Onsager's bound for 93 ions in a round harmonic trap

93 classical point ions move in three dimensions: 3 of kind A (charge q = 3, stiffness s = 1), 50 of kind B (charge q = 1, stiffness s = 2) and 40 of kind C (charge q = 3, stiffness s = 6). A pair at distance r has the energy qq′/r, and the trap gives each particle qsρ²/2, where ρ is its distance from the centre. A charge 10 of the same sign is fixed at the centre. Enclose the lowest energy E₀.

Bounds are rounded outwards (lower ones down, upper ones up). Percentage gaps come from the printed bounds.

Onsager's idea is to smear each charge over a ball of radius a. By Newton's theorem that can only lower the repulsions, and it adds the self-energy 3q²/(5a). The result is a charged fluid, whose energy is convex in its density, so it can't lie below the fluid's equilibrium.

The fluid. A layer that encloses the charge y balances at ρ³ = y/s, and adds (3/2)(sy²)^(1/3) per unit charge, whose integral is 0.9(sy⁵)^(1/3). Stiffer kinds lie inside, with empty gaps between them.
kind | y | ρ | energy
C | 10 to 130 | 1.186 to 2.788 | 5379.98
B | 130 to 180 | 4.021 to 4.481 | 2723.99
A | 180 to 189 | 5.646 to 5.739 | 437.51
The total is 8541.48.

Smearing also raises a particle's trap energy by (3/10)qsa². The two costs are least at a³ = q/s, when the ball has the fluid's density, and then total 0.9q²/a. The table uses the unrounded a.
kind | a | cost each | cost in all
A | 1.4422 | 5.61623 | 16.85
B | 0.7937 | 1.13393 | 56.70
C | 0.7937 | 10.20536 | 408.21
Subtracting 481.76 gives E₀ ≥ 8059.7.

The best of 207 numerical descents gives 8059.7 ≤ E₀ ≤ 8096.5. Its particles lie at these ρ:
kind | fluid | crystal | 2a | median distance to the nearest particle of any kind
A | 5.65–5.74 | 3 at 5.52 | 2.88 | 2.99
B | 4.02–4.48 | 50 at 4.22–4.26 | 1.59 | 2.01
C | 1.19–2.79 | 4 at 1.45–1.48, 36 at 2.10–2.33 | 1.59 | 1.23

Overlapping balls account for 5.5% of the gap (uncertified, from unrounded values): 111 CC pairs within 1.59, the closest at 1.19. The rest is the smeared crystal's energy above the fluid's. Relative to the correlation energy, 445.0, by which the crystal undercuts the 8541.48 of the fluid, the gap is 8.3%. Other shapes, each at its best size, do no better:
smearing | lower bound | gap
hollow spheres | 8035.6 | 14%
Gaussian clouds | 8043.3 | 12%
balls of one radius, 0.808 | 8054.6 | 9.4%

By the virial theorem the trap holds a third of E₀, so in any ground state its energy is between 2686.5 and 2698.9.